Seven neutrons in the 0g9/2 shell with a Gaussian force: bounds on the ground state

Seven neutrons occupy one j = 9/2 orbit, a finite basis of 10 states, as in the simplest model of ⁷⁵Ni on a ⁶⁸Ni core. In MeV,
H = −2 n₀ − 1.62 n₂ − 1.08 n₄ − 0.67 n₆ − 0.34 n₈,
where n_J counts the pairs of angular momentum J = 0, 2, …, 8. The pair energies come, scaled and rounded, from an attraction ∝ exp(−r²/μ²) that acts only in even partial waves, with μ = 2 in units of the oscillator length. Bound E, the lowest of the ten levels with any total spin I.

Bounds are rounded outwards (lower ones down, upper ones up), and the certificate's collected terms down. Gaps and percentages come from the printed numbers.

⟨H⟩ depends only on the mean n_J ≥ 0, so minimizing it under any conditions that every state obeys bounds E from below. There are 7·6/2 = 21 pairs, so E ≥ 21·(−2) = −42. That minimum has n₀ = 21.

The square of the rank-k multipole operator (k = 1, …, 9) can't be negative. Recoupled into pairs, it is G_k = 7 + 2 Σ R_k(J) n_J ≥ 0, with R_k(J) = −10{9/2 9/2 J; 9/2 9/2 k} (a 6j symbol). The three holes form pairs too. In a channel of w = 2J + 1 states, reordering the operators counts h_J = n_J + w(1 − 2·7/10) ≥ 0 of them, so n₀ ≥ 2/5, n₂ ≥ 2, n₄ ≥ 18/5, n₆ ≥ 26/5 and n₈ ≥ 34/5. With v particles unpaired (the seniority), the quasi-spin Casimir gives n₀ = (7 − v)(5 − v)/20. The levels divide into 1 with v = 1 and 9 with v = 3, so n₀ ≤ 6/5.

Of these 15 inequalities the minimum violates ten. Each step imposes the violated one that raises the bound most. Only the closest runners-up are named, and bounds come from the unrounded minima.
1. G₁ = 7 − (198 n₀ + 174 n₂ + 118 n₄ + 30 n₆ − 90 n₈)/99 is −35 there. Imposing G₁ ≥ 0 gives E ≥ −22.03, at n₀ = 287/32 and n₈ = 385/32. In its place, G₉ (which was −35) would give −23.79, n₈ ≥ 34/5 would give −30.72 and G₃ (which was −35) would give −31.29.
2. G₃ = 7 − (858 n₀ + 299 n₂ − 347 n₄ − 160 n₆ + 420 n₈)/429 is −22.7 there. Imposing G₃ ≥ 0 gives E ≥ −17.91, at n₀ ≈ 2.47, n₄ ≈ 9.00 and n₈ ≈ 9.53. In its place, G₉ (which was −11) would give −18.04, n₀ ≤ 6/5 would give −19.98 and n₆ ≥ 26/5 would give −20.15.
3. Imposing n₆ ≥ 26/5 gives E ≥ −17.70, at n₀ ≈ 2.95, n₄ ≈ 5.34, n₆ = 26/5 and n₈ ≈ 7.52. In its place, G₄ (which was −3.7) would give −17.83.
4. Imposing n₀ ≤ 6/5 gives E ≥ −17.64, at n₀ = 6/5, n₂ ≈ 3.077, n₄ ≈ 3.852, n₆ = 26/5 and n₈ ≈ 7.672. In its place, G₅ (which was −3.5) would give −17.66.
Now all 15 hold. For a certificate, subtract the conditions with rounded multipliers, collect terms, and give all 21 pairs the lowest coefficient:
H ≥ H − 0.4981 G₁ − 0.1715 G₃ − 0.04196 h₆ − 0.03579 (6/5 − n₀)
≥ −4.5120 − 0.6251 n₀ − 0.6251 n₂ − 0.6251 n₄ − 0.6250 n₆ − 0.6250 n₈
≥ −4.5120 − 21·0.6251 ≥ −17.64.
Leaving out one group at a time, the linear program falls to −18.89 without the odd-rank G_k, to −17.73 without the hole pairs and to −17.66 without seniority, and can spare the even-rank G_k.

Trial states in this sector bound E from above. The one of seniority 1, with n_J ≈ 1.20, 2.25, 4.05, 5.85, 7.65, gives E ≤ −16.93. The best vector in 10 determinants (8 ms), with n_J ≈ 0.40, 3.58, 4.02, 5.21, 7.80, gives E ≤ −17.07. The best vector's excess of 0.57 MeV over −17.64 comes from the certificate's terms (multiplier times value in the unrounded state), led by 0.4981·0.636 for G₁ (56%), 0.1715·1.27 for G₃ (38%) and 0.03579·0.800 for (6/5 − n₀) (5%). The other 1% is rounding and smaller terms.

For O of the form a†a†a† (T1) or a†a†a (T2), the three-body terms of O†O + OO† ≥ 0 cancel, which leaves 22 matrix conditions on the n_J, of size ≤ 5. Step 4 violates seven, above all T2 at rank 15/2. That one implies −166 n₀ − 107 n₂ + 98 n₄ + 83 n₆ − 43 n₈ ≥ 0, where step 4 has −49, and this cut alone gives −17.57. With all 22, a minimum (uncertified) has n_J ≈ 1.20, 2.78, 4.19, 5.20, 7.64.
conditions | E ≥ | gap | time
sum rules | −42.00 | 2352% | <1 ms
linear program | −17.64 | 54% | 1 ms
+ T1 | −17.64 | 54% | 20 ms
+ T2 | −17.51 | 42% | 40 ms
Gaps to the upper bound are shares of the 1.06 MeV of binding below −16.01, the mean energy of all states. So −17.51 ≤ E ≤ −17.07 MeV, with the lower bound from the T2 row, whose own certificate isn't printed.

For neighbouring particle numbers, the two lower bounds and the upper one are:
neutrons | levels | linear program | + T1, T2 | E ≤
5 | 20 | −9.65 | −9.43 | −8.99
6 | 18 | −13.35 | −13.30 | −13.29
7 | 10 | −17.64 | −17.51 | −17.07
8 | 5 | −22.59 | −22.59 | −22.58
The second difference E(6) + E(8) − 2E(7) is therefore between −1.75 and −0.85 MeV. So E(7) lies above the mean of its neighbours.